When does the well e^(−r) + 4e^(−4r) first bind in the s wave? Pointwise and averaged bounds

Take H = −∇² − g v(r) (ħ = 1, mass ½) in the continuum in three dimensions, with v(r) = e^(−r) + 4e^(−4r). Bound states with ℓ = 0 appear at g = g₁, g₂, …. Write the radial function at zero energy as f/r, and bound g₁ by iterating from f₀ = 1 − e^(−r). Compare the start 1 − e^(−3r), and the case of v multiplied by e^(−r).

Bounds are rounded outwards (lower ones down, upper ones up), and Temple's parameter ρ is rounded down. Errors and gaps come from the printed numbers.

Let h = Gf be the bounded solution of −h″ = v f with h(0) = 0. G has a positive kernel and eigenvalues 1/gⱼ, so g₁ lies between the extremes of f/Gf for any positive f (Collatz–Wielandt). Put fₙ₊₁ = Gfₙ.

v f₀ = e^(−r) − e^(−2r) + 4e^(−4r) − 4e^(−5r)
f₁ = 21/25 − e^(−r) + e^(−2r)/4 − e^(−4r)/4 + 4e^(−5r)/25
f₀/f₁ has its minimum 1/(21/25) = 25/21 ≈ 1.1905 at r = ∞, and has its maximum, from the slopes, 1/(7/10) = 10/7 ≈ 1.4286 at r = 0.
v f₁ = 21e^(−r)/25 − e^(−2r) + e^(−3r)/4 + 84e^(−4r)/25 − 17e^(−5r)/4 + 29e^(−6r)/25 − e^(−8r) + 16e^(−9r)/25
f₂ = 88423/129600 − 21e^(−r)/25 + e^(−2r)/4 − e^(−3r)/36 − 21e^(−4r)/100 + 17e^(−5r)/100 − 29e^(−6r)/900 + e^(−8r)/64 − 16e^(−9r)/2025
f₁/f₂ has its minimum (21/25)/(88423/129600) = 108864/88423 ≈ 1.2312 at r = ∞, and has its maximum, from the slopes, (7/10)/(199/360) = 252/199 ≈ 1.2663 at r = 0. Indeed f₁ − (108864/88423)f₂ = z(1 − z)(302276 − 208749z + 93651z² + 169220z³ − 266700z⁴ + 84084z⁵ + 84084z⁶ − 86016z⁷)/8842300 ≥ 0, with z = e^(−r).
v f₂ = 88423e^(−r)/129600 − 21e^(−2r)/25 + e^(−3r)/4 + 87523e^(−4r)/32400 − 357e^(−5r)/100 + 117e^(−6r)/100 − 43e^(−7r)/300 − 21e^(−8r)/25 + 1113e^(−9r)/1600 − 277e^(−10r)/2025 + e^(−12r)/16 − 64e^(−13r)/2025
f₃ = 307434287/558967500 − 88423e^(−r)/129600 + 21e^(−2r)/100 − e^(−3r)/36 − 87523e^(−4r)/518400 + 357e^(−5r)/2500 − 13e^(−6r)/400 + 43e^(−7r)/14700 + 21e^(−8r)/1600 − 371e^(−9r)/43200 + 277e^(−10r)/202500 − e^(−12r)/2304 + 64e^(−13r)/342225
f₂/f₃ has its minimum (88423/129600)/(307434287/558967500) ≈ 1.2405 at r = ∞, and has its maximum, from the slopes, (199/360)/(1450793/3276000) = 1810900/1450793 ≈ 1.2482 at r = 0.

G is symmetric, so aᵢ₊ⱼ = ∫₀^∞ v fᵢ fⱼ dr depends only on i + j, and each aₖ/aₖ₊₁ is a Rayleigh quotient above g₁.
a₀ = 1 − 1 + 1/3 + 1 − 8/5 + 2/3 = 2/5 = 0.4
a₁ = 40489/126000 ≈ 0.3213413, a₀/a₁ = 50400/40489 ≈ 1.244783
a₂ = 1034559/4004000 ≈ 0.2583814, a₁/a₂ = 11579854/9311031 ≈ 1.243670
a₃ ≈ 0.20779975, a₂/a₃ ≈ 1.243415
a₄ ≈ 0.16712813, a₃/a₄ ≈ 1.243356

Temple's inequality needs a number ρ ≤ g₂. Here Tr G = ∫ r v dr = 5/4 = 1.25, so g₁ ≤ a₁/a₂ ≤ 1.244 gives g₂ ≥ 1/(5/4 − 1/1.244) ≥ 2.24. With ρ = 2.24, g₁ ≥ (ρaₖ₊₁ − aₖ)/(ρaₖ₊₂ − aₖ₊₁) if the numerator is positive, and k = 0 gives about 0.319804/0.257433. The row for fₙ gives the extremes of fₙ₋₁/fₙ, and then Temple's lower and Rayleigh's upper bound from the unrounded moments up to a₂ₙ, each pair with its relative gap.

iterate | least ratio | greatest | gap/g₁ | Temple | Rayleigh | gap/g₁
f₁ | 1.190 | 1.43 | 19% | 1.2422 | 1.24368 | 0.12%
f₂ | 1.231 | 1.267 | 2.9% | 1.243281 | 1.243356 | 0.0060%
f₃ | 1.2404 | 1.2483 | 0.64% | 1.2433348 | 1.24333890 | 0.00033%

A validated node count gives 1.243337920 < g₁ < 1.243337922, and g₂ ≈ 5.333. Measured from the middle of that interval, the last step divided the least ratio's error by 4.2 and Rayleigh's by 18. Knowing g₂ ≥ 5.33 would raise Temple's bound at f₂ to 1.243337889, and cut its error from 0.0046% to 2.6×10⁻⁶%.

Starting instead from f₀ = 1 − e^(−3r):
v f₀ = e^(−r) + 3e^(−4r) − 4e^(−7r)
f₁ = 867/784 − e^(−r) − 3e^(−4r)/16 + 4e^(−7r)/49
f₀/f₁ has its minimum 1/(867/784) = 784/867 ≈ 0.90427 at r = ∞, and has its maximum, from the slopes, 3/(33/28) = 28/11 ≈ 2.5455 at r = 0. Indeed f₀ − (784/867)f₁ = z(1 − z)(784 + 784z − 83z² + 64z³ + 64z⁴ + 64z⁵)/867 ≥ 0, with z = e^(−r).
v f₁ = 867e^(−r)/784 − e^(−2r) + 867e^(−4r)/196 − 67e^(−5r)/16 − 131e^(−8r)/196 + 16e^(−11r)/49
f₂ = 5188191/5420800 − 867e^(−r)/784 + e^(−2r)/4 − 867e^(−4r)/3136 + 67e^(−5r)/400 + 131e^(−8r)/12544 − 16e^(−11r)/5929
f₁/f₂ has its minimum (867/784)/(5188191/5420800) = 13987600/12105779 ≈ 1.1554 at r = ∞, and has its maximum, from the slopes, (33/28)/(10107/12320) = 4840/3369 ≈ 1.4366 at r = 0.
a₀ = 1 + 1/2 − 1 + 2/5 = 9/10 = 0.9
a₁ = 867/784 − 1/2 + 2601/3136 − 51/80 − 867/1372 + 2759/6272 + 195/2156 − 8/343 = 1624761/2414720 ≈ 0.6728569, a₀/a₁ = 241472/180529 ≈ 1.337580
a₂ = 1101119/2069760 ≈ 0.5320032, a₁/a₂ = 9748566/7707833 ≈ 1.264761
So a₁/a₂ gives g₁ ≤ 1.265, an error of 1.7% instead of 0.028%, and f₁/f₂ lies between 1.155 and 1.44, a gap of 23% instead of 2.9%.

For v multiplied by e^(−r), from f₀ = 1 − e^(−r):
v f₀ = e^(−2r) − e^(−3r) + 4e^(−5r) − 4e^(−6r)
f₁ = 169/900 − e^(−2r)/4 + e^(−3r)/9 − 4e^(−5r)/25 + e^(−6r)/9
f₀/f₁ has an interior minimum just above 3.23 at r ≈ 0.14, and has its maximum 1/(169/900) = 900/169 ≈ 5.3254 at r = ∞.
v f₁ = 169e^(−2r)/900 − e^(−4r)/4 + 194e^(−5r)/225 − 29e^(−7r)/25 + 5e^(−8r)/9 − 16e^(−10r)/25 + 4e^(−11r)/9
f₂ = 178198/3705625 − 169e^(−2r)/3600 + e^(−4r)/64 − 194e^(−5r)/5625 + 29e^(−7r)/1225 − 5e^(−8r)/576 + 4e^(−10r)/625 − 4e^(−11r)/1089
f₁/f₂ has its minimum, from the slopes, (3/10)/(12931/154000) = 46200/12931 ≈ 3.5728 at r = 0, and has its maximum (169/900)/(178198/3705625) = 25050025/6415128 ≈ 3.9048 at r = ∞.
a₀ = 1/2 − 2/3 + 1/4 + 4/5 − 4/3 + 4/7 = 17/140 ≈ 0.1214286
a₁ = 400261/12474000 ≈ 0.03208762, a₀/a₁ = 1514700/400261 ≈ 3.784281
a₂ ≈ 0.0085964606, a₁/a₂ ≈ 3.732655
a₃ ≈ 0.0023092774, a₂/a₃ ≈ 3.722576
a₄ ≈ 0.00062069708, a₃/a₄ ≈ 3.720458
Tr G = 41/100 = 0.41 and g₁ ≤ a₁/a₂ ≤ 3.733 allow ρ = 7.03. Temple's quotient at f₂ is about 0.00763776/0.00205422, so the moments give 3.7180 ≤ g₁ ≤ 3.72046, while f₁/f₂ lies between 3.57 and 3.91. These gaps are 0.066% and 9.1% of the node count's g₁ ≈ 3.720.